Ground-state bootstrap of coupled anharmonic modes

On the whole of ℝ², with ħ = 1, H = ½(p_x² + p_y²) + V and
  V = −0.5x² + 0.5x⁴ + 0.5y² + y⁴ + 0.5x²y + x²y² + xy.
Bound the ground energy E₀ on both sides.

Bounds, including derived ones, are rounded outwards (lower ones down, upper ones up). Widths, growth factors and percentages come from the printed numbers, and keep two significant digits.

The partial derivatives of V are
  V_x = 2x³ + 2xy² + xy − x + y
  V_y = 2x²y + 4y³ + 0.5x² + x + y
Stationarity, ⟨[H, O]⟩ = 0, gives
  O = xp_x: ⟨p_x²⟩ = 2⟨x⁴⟩ + 2⟨x²y²⟩ + ⟨x²y⟩ − ⟨x²⟩ + ⟨xy⟩
  O = yp_y: ⟨p_y²⟩ = 2⟨x²y²⟩ + 4⟨y⁴⟩ + 0.5⟨x²y⟩ + ⟨xy⟩ + ⟨y²⟩
  O = p_x: 2⟨x³⟩ + 2⟨xy²⟩ + ⟨xy⟩ − ⟨x⟩ + ⟨y⟩ = 0
  O = p_y: 2⟨x²y⟩ + 4⟨y³⟩ + 0.5⟨x²⟩ + ⟨x⟩ + ⟨y⟩ = 0
So E₀ = ⟨ε⟩, with ε = 1.5x⁴ + 3x²y² + 3y⁴ + 1.25x²y − x² + 2xy + y².

Every state has ⟨O†O⟩ ≥ 0, and the ground state also has ⟨O†[H, O]⟩ ≥ 0, as O cannot lower its energy. For O = ∂_x + W, with a polynomial W, these are ⟨P⟩ ≥ 0 and ⟨N⟩ ≥ 0, where
  P = xV_x + W² − W_x, N = ½V_xx − 2WV_x + 0.5|∇W|², and likewise in the other variables.

From below:
  O = ∂_x − 0.1 + 0.8x + 0.4y + 0.2y²: P₁ = 2x⁴ + 2x²y² + 0.04y⁴ + x²y + 0.32xy² + 0.16y³ − 0.36x² + 1.64xy + 0.12y² − 0.16x − 0.08y − 0.79
  O = ∂_y + 0.4x + 1.8y + 0.2x² − 0.2y²: P₂ = 0.04x⁴ + 1.92x²y² + 4.04y⁴ + 0.16x³ + 1.22x²y − 0.16xy² − 0.72y³ + 0.16x² + 2.44xy + 4.24y² + 0.4y − 1.8
  ε − 0.5P₁ − 0.5P₂ = 0.48x⁴ + 1.04x²y² + 0.96y⁴ − 0.08x³ + 0.14x²y − 0.08xy² + 0.28y³ − 0.9x² − 0.04xy − 1.18y² + 0.08x − 0.16y + 1.295
This equals 0.8 + vᵀGv, where the positive pivots of G's Gaussian elimination show that it is a sum of squares:
  v = (y², x², y, x, 1), G = [0.96, 0.52, 0.14, −0.04, −0.62; 0.52, 0.48, 0.07, −0.04, −0.46; 0.14, 0.07, 0.06, −0.02, −0.08; −0.04, −0.04, −0.02, 0.02, 0.04; −0.62, −0.46, −0.08, 0.04, 0.495], pivots ≈ 0.96, 0.20, 0.039, 0.011, 0.013
Hence E₀ ≥ 0.8.

From above:
  O = ∂_x + 2.2x + 0.1y: N₃ = −8.8x⁴ − 0.4x³y − 8.8x²y² − 0.4xy³ − 4.4x²y − 0.2xy² + 7.4x² − 4.2xy + 0.8y² + 0.5y + 1.925
  O = ∂_y + 0.1x + 2.7y: N₄ = −0.4x³y − 10.8x²y² − 0.8xy³ − 21.6y⁴ − 0.1x³ − 2.7x²y + 0.8x² − 5.6xy + 0.6y² + 4.15
  −ε − 0.2N₃ − 0.2N₄ = 0.26x⁴ + 0.16x³y + 0.92x²y² + 0.24xy³ + 1.32y⁴ + 0.02x³ + 0.17x²y + 0.04xy² − 0.64x² − 0.04xy − 1.28y² − 0.1y − 1.215
This equals −1.72 + vᵀGv:
  v = (y², xy, x², y, x, 1), G = [1.32, 0.12, 0.4, 0, −0.019, −0.69; 0.12, 0.12, 0.08, 0.039, 0.019, −0.06; 0.4, 0.08, 0.26, 0.066, 0.01, −0.33; 0, 0.039, 0.066, 0.1, 0.04, −0.05; −0.019, 0.019, 0.01, 0.04, 0.02, 0; −0.69, −0.06, −0.33, −0.05, 0, 0.505], pivots ≈ 1.3, 0.11, 0.12, 0.065, 0.0020, 0.018
Hence E₀ ≤ 1.72.

Give weight 1 to x and y and weight 2 to each momentum. Both conditions, for all O up to a total weight, and stationarity, for products of two such O, form a semidefinite program in the moments. Its least and greatest ⟨H⟩ bound E₀, and its duals are checked exactly. The width between the bounds is relative to the zero-point energy, E₀ − min V ≈ 1.56.

constraints | free moments | lower | upper | width | seconds
⟨V⟩ with position moments only | 14 | −0.3648 | none | — | 0.01
weight 2, without ⟨O†[H, O]⟩ ≥ 0 | 11 | 0.84 | none | — | 0.03
weight 2 (8 operators) | 17 | 0.84 | 1.62 | 0.50 | 0.03
weight 3 (16 operators) | 35 | 1.1940 | 1.263 | 0.044 | 0.09
weight 4 (30 operators) | 52 | 1.199157 | 1.20018 | 6.6×10⁻⁴ | 0.4
weight 5 (50 operators) | 85 | 1.19919249 | 1.1991959 | 2.2×10⁻⁶ | 2
weight 6 (80 operators) | 115 | 1.19919259 | 1.19919261 | 1.3×10⁻⁸ | 11

Trial states give E₀ ≤ 1.233 (Hartree product) and E₀ ≤ 1.19919261 (44 oscillator states a variable). The bootstrap's upper bound passes the first at weight 4.

With constraints left out at weight 4, each bound's distance from the opposite end of the best interval, [1.19919259, 1.19919261], grows by the factor in brackets:

restriction | lower | upper
no O above weight 2 mixes variables | 1.1907 (×240) | 1.231 (×32)
⟨O†[H, O]⟩ ≥ 0 only to weight 3, stationarity kept | 1.1943 (×140) | 1.263 (×65)
⟨O†O⟩ only to weight 3 | 1.1951 (×110) | 1.223 (×24)
no O of weight 4 acts on x | 1.1958 (×95) | 1.251 (×52)
no O of weight 4 acts on y | 1.1979 (×36) | 1.232 (×33)

The same constraints bound other means. The further columns are uncertified.

mean of | certified at weight 4 | a loose optimum at weight 2, without ⟨O†[H, O]⟩ ≥ 0 | Hartree product state
x | [0.0535, 0.0563] | 0.047 | 0.036
y | [−0.05422, −0.05332] | −0.059 | −0.054
x² | [0.4270, 0.4288] | 0.65 | 0.41
y² | [0.24861, 0.24889] | 0.30 | 0.24
xy | [−0.05882, −0.05818] | −0.14 | −0.0020
x⁴ | [0.4759, 0.4773] | 0.43 | 0.44
p_x² | [0.6381, 0.6392] | 0.42 | 0.64

The variance of y is at least 0.245, so the dipole sum rule makes its polarizability at least 4 × 0.245² ≥ 0.240. A Gaussian with variances 0.38 and 0.23, centred at (0.03, −0.05), gives E₀ ≤ 1.2556, above the best upper bound by 3.6% of the zero-point energy. The harmonic approximation min V + ½Σω, with min V ≈ −0.365 and ω ≈ 1.82, 2.15, gives 1.62, which is provably too high.